Weighted cluster bounds for the Hubbard model on the honeycomb lattice at n = 1

Spin-½ electrons move on an infinite two-dimensional lattice with sites A and B in each cell. Each cell's bonds, with the far end's cell offset in brackets, are A–B, B–A(1,0), B–A(0,1). Each site has three bonds.

  H = −Σ_bonds t T_ij + Σ_sites (U/2) q_i²,

with T_ij = Σ_σ (c†_iσ c_jσ + h.c.) and q_i = n_i − 1. Here t = 1 and U = 4. There is n = 1 electron per site, and e is the ground-state energy per site. How well do clusters of 2 to 8 sites, and stars, bound e from below?

Bounds are rounded outwards (lower ones down, upper ones up), and levels are rounded down unless marked “about”; a tiny safety margin can shift even round values. Unless stated otherwise, gaps and percentages come from the printed numbers.

Single bonds. Sharing each site's terms equally among its bonds writes H as a sum of two-site operators h.
  3 per cell: h = −T_12 + (2/3)(q_1² + q_2²). Its covalent and even ionic singlets form [[0, −2], [−2, 4/3]]. With N = 0 to 4 electrons the lowest levels are 4/3, −1/3, 2/3 − (2/3)√10 ≥ −1.4416, −1/3 and 4/3.
The minima add, so e ≥ 3 × (−1.4416)/2 = −2.1624.

Stars. Give each site its own terms and half of each of its bonds. Its neighbours then enter through a single orbital 2, with hopping ½√(Σt²).
  Σt² = 3 × 1², so h = −√0.75 T_12 + 2 q_1², with lowest levels 2, 1 − 0.5√7 ≥ −0.3229, −1, 1 − 0.5√7 ≥ −0.3229 and 2 for N = 0 to 4.
So e ≥ 2 × (−1.0000)/2 = −1.0000.

Upper bounds come from trial states. Uncorrelated sites, filled at random so as to minimize just the on-site terms, have energy 0. A Hartree–Fock state (local spins up to 0.34, hardly any net spin) gives e ≤ −0.6738. Separate strips holding 11/12 of the bonds, in matrix-product states of bond dimension 120, give e ≤ −0.6890. A gap is the distance from a lower bound to −0.6890, relative to the energy 0.6890 gained over the uncorrelated sites.

Anderson's clusters. Averaging a ground state over the lattice's symmetries keeps its energy and gives equivalent terms equal means. All sites are equivalent. So if a cluster operator h has the same total coefficient, for each type of term, as one cell of H, then 2e = ⟨h⟩, which is at least the lowest level λ of h over all sectors of particle number and Sᶻ. Particle–hole symmetry makes a chemical potential unnecessary. A cluster's means refer to the lowest state of h, or to a mixture if there are several. The table gives the lower bound on e when each total is shared equally, and when the shares are optimized. Sites are named by position, so B10 is site B of cell (1,0).
row | sites | shape | bonds | largest sector | equal weights | optimized | gap | seconds
(a) | A00 B00 A01 | path | 2 | 9 | −1.4315 | −1.3426 | 95% | <0.1
(b) | A00 B00 A01 A10 | star | 3 | 36 | −1.1701 | −1.0001 | 45% | <0.1
(c) | A01 B01 A10 B10 A11 | path | 4 | 100 | −1.2963 | −1.1950 | 73% | 0.1
(d) | A00 B00 A01 B01 A10 | tree | 4 | 100 | −1.2473 | −0.9940 | 44% | 0.2
(e) | B00 A01 B01 A10 B10 A11 | 6-ring | 6 | 400 | −1.1837 | −1.1837 | 72% | 0.1
(f) | A01 B01 A02 B10 A11 B11 | tree | 5 | 400 | −1.1480 | −0.9617 | 40% | 0.2
(g) | A00 B00 A01 B01 A10 B10 A11 | 6-ring, one dangling site | 7 | 1225 | −1.1082 | −0.9853 | 43% | 1
(h) | A01 B01 A02 B02 B10 A11 B11 | tree | 6 | 1225 | −1.1890 | −0.9539 | 38% | 2
(i) | A01 B01 A02 B02 B10 A11 B11 A12 | 6-ring, two dangling sites | 8 | 4900 | −1.0949 | −0.9488 | 38% | 9
(j) | A01 B01 A02 A10 B10 A11 B11 A20 | tree | 7 | 4900 | −1.1209 | −0.9260 | 34% | 5
With equal weights (c), (d), (e), (h) and (j) each lose to some smaller cluster. Optimized, (b) with 4 sites beats every equal-weight row. At equal size, optimized (f) beats (e), (h) beats (g) and (j) beats (i) despite having fewer bonds.

Number the sites as listed, from 1. Row (a) has bonds 12 23. Its optimized weights round to
  h = −3(T_12 + T_23)/2 + 0.31(q_1² + q_3²)/2 + 3.69 q_2².
With 0, 1, 2, … electrons the lowest levels are about 4.00, −0.68, −2.60, −2.685, −2.60, −0.68, 4.00. The proved minimum gives e ≥ −2.6852/2 = −1.3426.

Row (d) has bonds 12 23 25 34. Its optimized weights round to
  h = −1.91(T_12 + T_25)/2 − 1.04 T_23 − 0.05 T_34 + 0.09(q_1² + q_5²)/2 + 3.53 q_2² + 0.4 q_3² − 0.02 q_4².
The levels are about 4.00, −0.25, −1.78, −1.955, −1.986, −1.988, −1.986, −1.955, −1.78, −0.25, 4.00. The proved minimum gives e ≥ −1.9882/2 = −0.9941. A separate certificate, not shown, has less rounded coefficients, and its own minimum over all particle numbers gives −0.9940.

Row (f) has bonds 12 23 25 45 56. Its optimized weights round to
  h = −1.96(T_12 + T_23 + T_45 + T_56)/4 − 1.04 T_25 + 0.23(q_1² + q_3² + q_4² + q_6²)/4 + 3.77(q_2² + q_5²)/2.
The levels are about 4.00, 0.92, −1.15, −1.52, −1.86, −1.891, −1.923, −1.891, −1.86, −1.52, −1.15, 0.92, 4.00. The proved minimum gives e ≥ −1.9234/2 = −0.9617.

Row (j) has bonds 12 23 26 45 56 58 67. In its certificate, h is the sum over rows of the coefficient times the average of the operators.
operators | equal share | mean at equal shares (uncertified) | optimized coefficient, rounded
T_ij, total −3:
  T_12, T_23, T_45, T_58 | 4/7 | 1.18 | −1.16
  T_26, T_56 | 2/7 | 0.69 | −1.5
  T_67 | 1/7 | 1.50 | −0.34
q_i², total 4:
  q_1², q_3², q_4², q_8² | 1/2 | 0.19 | 0.12
  q_2², q_5² | 1/4 | 0.34 | 2.22
  q_6² | 1/8 | 0.33 | 1.5
  q_7² | 1/8 | 0.25 | 0.16
The levels are about 4.00, 1.56, −0.22, −1.12, −1.49, −1.70, −1.820, −1.836, −1.852, −1.836, −1.820, −1.70, −1.49, −1.12, −0.22, 1.56, 4.00. The proved minimum gives e ≥ −1.8519/2 ≥ −0.9260. Equal weights let ⟨T_67⟩ exceed ⟨T_26⟩ by 0.81, and the optimum brings both to about 1.00.

Reweighting (j) gains 0.1949, or 45% of its gap at equal weights. By the unrounded bounds of separate runs, reweighting only q_i² gives 43% of that gain and only T_ij gives 23%.

The gap 0.2370 of (j) splits among the terms of H by the difference of their uncertified means:
term | coefficient per site | mean in the bound | in the best trial state | part of the gap
T_ij | −1.5 | 1.001 | 0.775 | 0.339
q_i² | 2 | 0.288 | 0.237 | −0.102

Result: −0.9260 ≤ e ≤ −0.6890, a gap of 34%. The lower bound comes from row (j), as worked above. The best mean-field energy found, −0.6738, is too high by 0.0152 to 0.2522.